Band minimum with anisotropic spin–orbit coupling, in an oblique lattice with plane group p2

A spin-½ particle in the infinite plane has H = p² + p₁σy − 0.5 p₂σx + V, where p₁ and p₂ are the components of −i∇ along ∇x and across it (on the side of ∇y), and

V = 0.3 C₁ + 0.3 C₂
C₁ = cos x
C₂ = cos(x + y)

The coordinates are the phases bᵢ·r of the cell's reciprocal basis, so ∇² = ∂x² + 0.5∂x∂y + 2∂y², with energies in units of ħ²b₁²/2m. Reciprocal vectors G = (h, j) have integer entries, and |G|² = h² + 0.5hj + 2j². Bound its least energy E₁ over all Bloch vectors. Γ is the point k = 0.

Bounds are rounded outwards (lower ones down, upper ones up), and squared distances are rounded up. Percentages come from the printed numbers.

Term by term, V ≥ v = −(0.3×1 + 0.3×1) = −0.6. First bound E₀, the least energy of p² + V, whose eigenfunction is positive and so fully symmetric.

function | t = p² | mean square
f₁ = 1 | 0 | 1
f₂ = cos x | 1 | 1/2
f₃ = cos y | 2 | 1/2
f₄ = cos(x + y) | 3.5 | 1/2
f₅ = cos 2x | 4 | 1/2
f₆ = cos(2x + y) | 7 | 1/2

C₁f₁ = f₂
C₂f₁ = f₄
Vf₁ = 0.3 f₂ + 0.3 f₄
C₁f₂ = (1/2) f₁ + (1/2) f₅
C₂f₂ = (1/2) f₃ + (1/2) f₆
Vf₂ = 0.15 f₁ + 0.15 f₃ + 0.15 f₅ + 0.15 f₆

Orthogonal to f₁ and f₂, p² + V ≥ t + v ≥ 2 − 0.6 = 1.4. So E = −0.059 is a lower bound if the Schur complement of p² + V − E on f₁ and f₂ is nonnegative. Each other function lowers that by at most the product of its couplings over t + v − E, which leaves [[a, b], [b, c]], with
a = 0.059 − 0.045/2.959 ≥ 0.0437
c = 0.5295 − 0.01125/1.459 − 0.01125/3.459 − 0.01125/6.459 ≥ 0.5167
b = 0.15
As a > 0 and ac ≥ b², E₀ ≥ −0.059. From above, f₁ + u f₂ has energy (0.3 u + 0.5 u²)/(1 + 0.5 u²), and u = −0.29 gives E₀ ≤ −0.043. More functions give −0.0565 ≤ E₀ ≤ −0.0564.

Without V the least energy is min [p² − |p|] = −0.25, so E₁ ≥ −0.850. Multiplying the minimizing spinor plane wave by that eigenfunction gives E₁ ≤ E₀ − 0.25 ≤ −0.306. Completing squares, H = (p₁ + 0.5σy)² + (p₂ − 0.25σx)² − 0.3125 + V. A gauge field, even a matrix one, can't bring the kinetic energy below that of the spinor's modulus, so this diamagnetic inequality gives E₁ ≥ E₀ − 0.3125 ≥ −0.369. Or give a share s of p² to the spin terms and the rest to V, and add the two parts' least energies. These rows include the best of s = 0.1, 0.2, …, 0.9:

s | spin part ≥ | lattice part ≥ | E₁ ≥
0.5 | −0.500 | −0.107 | −0.607
0.7 | −0.358 | −0.160 | −0.518
0.9 | −0.278 | −0.301 | −0.579

V's symmetries, with the spin turned to match, and time reversal leave 1/2 of the zone, a polygon with corners (4/31, −16/31), (−4/31, 16/31), (19/31, −14/31), (12/31, 14/31) and (12/31, −17/31). Keep 78 spinor waves, and use H ≥ p² − |p| − 0.6 on the rest, with |p| ≥ |G| − max |k|, in a Schur complement at energy 0.7, to get a lower matrix. Cut the domain into cells, and let μ be the lower matrix's least eigenvalue at k, which is at most the lowest band there. For any point c, μ − |k − c|² is concave in k, so its least value at the corners bounds the whole cell. With rounded entries, eight triangles give E₁ ≥ −0.328:

corners | μ there | c | squared distance to c | least difference
(0, 0), (−4/31, 16/31), (12/31, 14/31) | −0.177, −0.014, −0.074 | (0.16, 0.19) | 0.113, 0.250, 0.219 | −0.293
(4/31, −16/31), (0, 0), (8/31, −1/31) | −0.014, −0.177, −0.264 | (0.22, −0.16) | 0.279, 0.082, 0.037 | −0.301
(4/31, −16/31), (19/31, −14/31), (8/31, −1/31) | −0.014, −0.074, −0.264 | (0.27, −0.17) | 0.284, 0.228, 0.038 | −0.302
(4/31, −16/31), (19/31, −14/31), (12/31, −17/31) | −0.014, −0.074, −0.074 | (0.43, −0.48) | 0.099, 0.038, 0.013 | −0.113
(8/31, −1/31), (0, 0), (12/31, 14/31) | −0.264, −0.177, −0.074 | (0.3, 0.12) | 0.052, 0.137, 0.242 | −0.316
(8/31, −1/31), (1/2, 0), (10/31, 13/62) | −0.264, −0.308, −0.270 | (0.43, 0.06) | 0.055, 0.010, 0.049 | −0.319
(8/31, −1/31), (19/31, −14/31), (1/2, 0) | −0.264, −0.074, −0.308 | (0.51, −0.09) | 0.063, 0.254, 0.016 | −0.328
(10/31, 13/62), (1/2, 0), (12/31, 14/31) | −0.270, −0.308, −0.074 | (0.48, 0.09) | 0.045, 0.016, 0.254 | −0.328

Ritz's value at about (0.516, −0.064), found by the bisection below, gives E₁ ≤ −0.313225. The slack is the distance to the best upper bound, as a share of E₀ − E₁ ≈ 0.257. Now bisect the worst cell repeatedly, each half keeping its parent's bound if that is better. Here the corner values and distances aren't rounded.

method | E₁ ≥ | slack | time
diamagnetic | −0.369 | 22% | –
sharing, s = 0.7 | −0.518 | 80% | –
three triangles | −0.566 | 98% | 17 ms
eight triangles | −0.324 | 4.2% | 64 ms
30 triangles | −0.31340 | 0.068% | 0.3 s
120 triangles | −0.313229 | 0.0016% | 1.0 s

So −0.313229 ≤ E₁ ≤ −0.313225. At Γ the band is at least −0.177, so the minimum isn't there. The spin terms gain between 1.02 and 1.03 times what they do without V. At other couplings:

spin–orbit terms times | E₀ − E₁ | without V | a near-best k
0.5 | [0.062, 0.063] | 0.063 | (0.25, 0)
1 | [0.256, 0.257] | 0.250 | (0.52, −0.06)
1.5 | [0.564, 0.565] | 0.563 | (0.25, 0)